Three different atoms in a one-dimensional trap

Atoms A, B and C of masses 4, 1 and 2 move on a continuous line, each in a harmonic trap with ħ = ω = 1. Pairs repel by gδ(x − x′), with g(AB) = 0, g(AC) = 0.5 and g(BC) = 1. E is the lowest level of odd parity of the internal motion, without the centre of mass's ½.

Bounds are rounded outwards (lower ones down, upper ones up). Gaps come from the printed numbers.

In mass-scaled coordinates this is a plane oscillator, where a pair of reduced mass μ makes a δ line of strength γ = g√μ: 0.5√(4/3) = 0.57735 for AC and 1√(2/3) = 0.81650 for BC. Each ordering fills a wedge of angle φ, with cos²φ = (4/5) × (4/3)/4² = 1/15 (75.037°) for BAC, cos²φ = (4/5) × (2/3)/1² = 8/15 (43.089°) for ABC and cos²φ = (4/3) × (2/3)/2² = 2/9 (61.874°) for ACB. Free levels are 2, 2, 4, 4, 4, 4, 6, 6, …, and hard cores on all three pairs give 1 + 180°/75.037° in BAC, so 2 ≤ E ≤ 3.399.

In the free states with (1, 0) and (0, 1) quanta along and across AB, √π V = 0.57735 × [[1/15, 0.2494], [0.2494, 14/15]] + 0.81650 × [[8/15, −0.4989], [−0.4989, 7/15]] ≈ [[0.474, −0.263], [−0.263, 0.920]], with eigenvalues 0.352 and 1.042, so first order estimates 2 + 0.352/√π = 2.199.

Weinstein weakens each line by letting it act on only n Hermite modes. With G their free resolvent, each negative eigenvalue of 1/γ + G(ε) is a level lifted above ε. Take ε = 2.14 and the mode x exp(−x²/2), which leaves 0.64 for the motion across. On one line G = Γ(−0.07)/2Γ(0.43) = −3.6245. Between lines whose directions differ by θ, √π G = Σⱼ C(2j, j) 4⁻ʲ cos²ʲ⁻¹θ (cos²θ − 2j sin²θ)/(2j + 2 − ε):
AC and BC, θ = 180° − 61.874°: −√(2/9) × [−1/0.14 − (2/3)/1.86 − (13/54)/3.86 − (50/729)/5.86 − (35/1944)/7.86 + …], so the whole series gives G = 2.0155.
On AC and BC, 1/γ + G = [[1.7321 − 3.6245, 2.0155], [2.0155, 1.2247 − 3.6245]], with eigenvalues −4.18 and −0.115. Of two free levels under 2.14, none can stay, so E ≥ 2.14. At 2.19, [[−0.826, 1.518], [1.518, −1.334]] lifts one of two, too few.

Rayleigh–Ritz with polynomials in each wedge's polar coordinates gives upper bounds. Gaps are relative to the shift from 2, about 0.148.
n | trial functions | lower | upper | gap | time
1 | 6 | 2.147 | 2.159 | 8.1% | 70 ms
2 | 18 | 2.14808 | 2.14858 | 0.34% | 70 ms
4 | 60 | 2.148136 | 2.148151 | 0.010% | 80 ms
8 | 126 | 2.1481452 | 2.1481474 | 0.0015% | 0.11 s
16 | 270 | 2.14814686 | 2.14814724 | 0.00026% | 0.20 s
So 2.14814686 ≤ E ≤ 2.14814724. Eight modes give 2.000 without AC (whose trial ⟨V⟩ is 0.071) and 2.000 without BC (whose trial ⟨V⟩ is 0.039).

The same methods enclose the other low levels of this symmetry.
level | free | bounds (lower at n = 8) | all cores hard
second | 2 | [2.477810, 2.477816] | 1 + 180°/61.874° ≈ 3.909 in ACB
third | 4 | [4.001035, 4.001036] | 1 + 180°/43.089° ≈ 5.177 in ABC
fourth | 4 | [4.121717, 4.121723] | 3 + 180°/75.037° ≈ 5.399 in BAC
fifth | 4 | [4.411677, 4.411688] | 1 + 360°/75.037° ≈ 5.798 in BAC
sixth | 4 | [4.444861, 4.444866] | 3 + 180°/61.874° ≈ 5.909 in ACB

Scaling all couplings:
g(AC), g(BC) | lower at n = 16 | upper
0.05, 0.1 | 2.0192224 | 2.0192225
0.25, 0.5 | 2.0850582 | 2.0850584
1, 2 | 2.2339406 | 2.2339427
5, 10 | 2.423688 | 2.423722